Temple and Lehmann bounds for an algebraic well in the s wave

In the continuum in three dimensions, H = −∇² + V(r) (ħ = 1, mass ½), with V(r) = −100/(1 + r²)^(3/2). Bound the lowest level E with ℓ = 0, using N-term polynomials in r times r e^(−4r) or in r² times r e^(−5r²) as reduced radial functions. Errors are relative to the binding energy.

Bounds are rounded outwards (lower ones down, upper ones up), and Temple's parameter ρ is rounded down. Errors and the gap come from the printed numbers.

Temple's bound, E ≥ ⟨H⟩ − σ²/(ρ − ⟨H⟩) with σ² = ⟨H²⟩ − ⟨H⟩², follows from (H − E)(H − ρ) ≥ 0. It needs a ρ above ⟨H⟩ and no higher than the rest of this sector's spectrum. Interval arithmetic shows V ≥ −13.386 − 86.701056 sech²(1.3r). That Pöschl–Teller potential, a constant plus α²s(s − 1)/sinh²(αr) − α²b(b + 1) sech²(αr) with α = 1.3, s = 1 and b = 6.68, adds −α²(b − s − 2n)² to that constant for n nodes. It therefore has its second level at −13.386 − (1.3·3.68)² ≈ −36.27, so take ρ = −37. For reference, node counting gives −67.7046440 < E < −67.7046439. The tables give the N-term Ritz upper bound, that state's variance and Temple bound, and Lehmann's lower bound. Brackets give errors from the middle of the node count's interval.

For u = r e^(−4r), Hu/u = 8/r − 16 − 100/(1 + r²)^(3/2). ⟨1/r⟩ = 4 and ⟨1/(1 + r²)^(3/2)⟩ ≈ 0.809370, so ⟨H⟩ ≈ −64.9370. The square is 64/r² − 256/r + 256 − 1600/(r(1 + r²)^(3/2)) + 3200/(1 + r²)^(3/2) + 10000/(1 + r²)³, so ⟨H²⟩ ≈ 2048.00 − 1024.00 + 256.00 − 5717.75 + 2589.98 + 6802.08 ≈ 4954.3 and σ² ≈ 737.5. Temple subtracts 737.5/27.94 ≈ 26.40.
With u normalized and ru added, the matrices of 1, H and H² are S ≈ [[1, 0.375], [0.375, 0.1875]], H ≈ [[−64.937, −24.94], [−24.94, −10.7703]] and G ≈ [[4954.32, 1534.84], [1534.84, 695.792]]. From the unrounded entries, Ritz's equation is λ² + 90.4747λ + 1650.95 ≈ 0. Lehmann's bound, the best Temple bound in the span, is the root below ρ of det(G − ρH − λ(H − ρS)), here λ² − 295.667λ − 25003.0 ≈ 0.
N | Ritz | its σ² | its Temple bound | Lehmann
1 | −64.9 (4.1%) | 738 | −91.4 (35%) | −91.4 (35%)
2 | −65.1 (3.8%) | 510 | −83.3 (23%) | −68.64 (1.4%)
3 | −67.20 (0.75%) | 36.1 | −68.40 (1.0%) | −67.99 (0.42%)
4 | −67.618 (0.13%) | 63.9 | −69.8 (3.1%) | −67.97 (0.39%)
6 | −67.667 (0.056%) | 15.7 | −68.18 (0.70%) | −67.744 (0.058%)
8 | −67.7030 (0.0024%) | 2.47 | −67.784 (0.12%) | −67.720 (0.023%)
At N = 8 (1.4 s), the Ritz state's innermost 1% of probability carries 87% of σ², and its outermost 1% carries 2%.

For u = r e^(−5r²), Hu/u = 30 − 100r² − 100/(1 + r²)^(3/2). ⟨r²⟩ = 3/20 = 0.15 and ⟨1/(1 + r²)^(3/2)⟩ ≈ 0.82585748, so ⟨H⟩ ≈ −67.585748. The square is 900 − 6000r² + 10000r⁴ − 6000/(1 + r²)^(3/2) + 20000r²/(1 + r²)^(3/2) + 10000/(1 + r²)³, so ⟨H²⟩ ≈ 900.000 − 900.000 + 375.000 − 4955.145 + 2204.127 + 6949.423 ≈ 4573.405 and σ² ≈ 5.572. Temple subtracts 5.572/30.59 ≈ 0.1822.
Adding r²u gives S ≈ [[1, 0.15], [0.15, 0.0375]], H ≈ [[−67.5857, −10.2706], [−10.2706, −2.05679]] and G ≈ [[4573.4, 701.024], [701.024, 124.88]]. From the unrounded entries, Ritz's equation is λ² + 100.6712λ + 2234.928 ≈ 0. Lehmann's is λ² + 83.55661λ + 1070.638 ≈ 0.
N | Ritz | its σ² | its Temple bound | Lehmann
1 | −67.585 (0.18%) | 5.57 | −67.768 (0.094%) | −67.768 (0.094%)
2 | −67.619 (0.13%) | 5.30 | −67.793 (0.13%) | −67.756 (0.076%)
3 | −67.7028 (0.0027%) | 0.136 | −67.7073 (0.0039%) | −67.7062 (0.0023%)
4 | −67.7035 (0.0017%) | 0.114 | −67.7073 (0.0039%) | −67.7062 (0.0023%)
6 | −67.7046208 (0.000034%) | 0.00328 | −67.704728 (0.00012%) | −67.704704 (0.000089%)
8 | −67.70464323 (1.1×10⁻⁶%) | 0.000127 | −67.7046474 (5.1×10⁻⁶%) | −67.7046465 (3.8×10⁻⁶%)
At N = 8 (1.3 s), the Ritz state's innermost 1% of probability carries 4% of σ², and its outermost 1% carries 57%. The node count's ρ = −36.1 would take Lehmann's bound to −67.7046459 (2.9×10⁻⁶%).

With ρ = −37, the tables give at best −67.7046465 ≤ E ≤ −67.70464323, a gap of 4.8×10⁻⁶%.